Three proposed lower bounds for three attracting masses, 2, 5 and 5

In the 3D continuum (ħ = 1), three particles with masses 2, 5 and 5 have
H = p₁²/4 + p₂²/10 + p₃²/10 − 1/r₁₂ − 3/r₁₃ − 3/r₂₃.
E is the bottom of the spectrum at zero total momentum, with no exchange symmetry imposed.
Test these claims.
(a) Pair 23 has at least −45/4, and particle 1, with reduced mass 5/3, is bound best when the pair is one point, so E ≥ −45/4 − (5/3)·4²/2.
(b) The local energy of exp(−5r₁₂/7 − 15r₁₃/7 − 15r₂₃/4) is at least its value for a large triangle, where the 1/r terms vanish and no cosine exceeds 1: E ≥ (−5/7 − 45/7 − 45/4 − 150/49 − 15/7 − 45/7)/4.
(c) Give the pairs 7/12, 7/12 and 5/6 of their own relative kinetic energy, which divides their ground states by those numbers: E ≥ −(5/7)/(7/12) − (45/7)/(7/12) − (45/4)/(5/6).

Final and intermediate bounds are rounded outwards (lower ones down, upper ones up), with their coefficients rounded in the safe direction. Gaps come from the printed bounds.

1. A trial state. Any state's mean energy bounds E from above. Put r₁₂ = x + y, r₁₃ = x + z, r₂₃ = y + z, with volume r₁₂r₁₃r₂₃ dx dy dz. For the weight exp(−αx − βy − γz), let Π = αβγ. In units of 1/Π³, the overlap (the integral of 1) is 2(α + β + γ)(αβ + αγ + βγ) − 4Π, and the integral of 1/r₁₂ is 2α²β² + (α + β + γ)Π. By parts, ψ = e^(−F) has ⟨p²⟩ = ⟨∇²F⟩/2. Take ψ = exp(−r₁₂/2 − r₁₃ − 2r₂₃).
ψ² has (α, β, γ) = (3, 5, 6), Π = 90 and overlap 2·14·63 − 4·90 = 1404. 1/r₁₂ gives 2·15² + 1260 = 1710, 1/r₁₃ gives 2·18² + 1260 = 1908 and 1/r₂₃ gives 2·30² + 1260 = 3060.
Then p₁² gives (1/2)·1710 + 1908 = 2763, p₂² gives (1/2)·1710 + 2·3060 = 6975 and p₃² gives 1908 + 2·3060 = 8028. The kinetic energy is (1/4)·2763 + 0.1·6975 + 0.1·8028 = 2191.05 and the net attraction is 1710 + 3·1908 + 3·3060 = 16614.
Multiplying the exponents by λ gives ⟨H⟩ ≤ 1.5606λ² − 11.833λ. At λ ≈ 3.791, E ≤ −11.833²/(4·1.5606) ≤ −22.43.

2. A bound that holds. Each of these momenta is conjugate to its pair's separation, and is squared using p₁ + p₂ + p₃ = 0:
k₁₂ = 3p₁/4 − p₂/4, k₁₂² = 3p₁²/4 + p₂²/4 − 3p₃²/16
k₁₃ = 0.8p₁ − p₃/5, k₁₃² = 0.8p₁² − 0.16p₂² + p₃²/5
k₂₃ = 2p₂/3 − p₃/3, k₂₃² = −2p₁²/9 + 2p₂²/3 + p₃²/3
The kinetic energy is at least 0.0899k₁₂² + 0.279k₁₃² + 0.183k₂₃², term by term:
p₁²: (3/4)·0.0899 + 0.8·0.279 − (2/9)·0.183 ≤ 1/4
p₂²: (1/4)·0.0899 − 0.16·0.279 + (2/3)·0.183 ≤ 0.1
p₃²: −(3/16)·0.0899 + 0.2·0.279 + (1/3)·0.183 ≤ 0.1
As ak² − g/r ≥ −g²/(4a), E ≥ −(1/0.0899 + 9/0.279 + 9/0.183)/4 ≥ −23.15.

3. The claims.
(a) comes to −24.59 (rounded down), and is sound. In Jacobi coordinates the kinetic energy has no cross term, and at fixed r₂₃ the outer part can be shared as 1 : 3 between two atoms.
(b) comes to −7.51 (rounded down), and is false: the trial state lies at least 14.92 below it. Those exponents are half the cusp values, so −1/(2r₁₂) − 3/(2r₁₃) − 3/(2r₂₃) is left over and the local energy has no lower bound.
(c) comes to −25.75 (rounded down), and is sound. At zero total momentum the pairs' kinetic energies add up to the total with the weights (mᵢ + mⱼ)/12, which are 7/12, 7/12 and 5/6.

Result: −23.15 ≤ E ≤ −22.43. Relative to the trial state's total binding, 22.43, the gaps are 3.2% (shared kinetic energy), 9.6% (claim (a)) and 14.8% (claim (c)).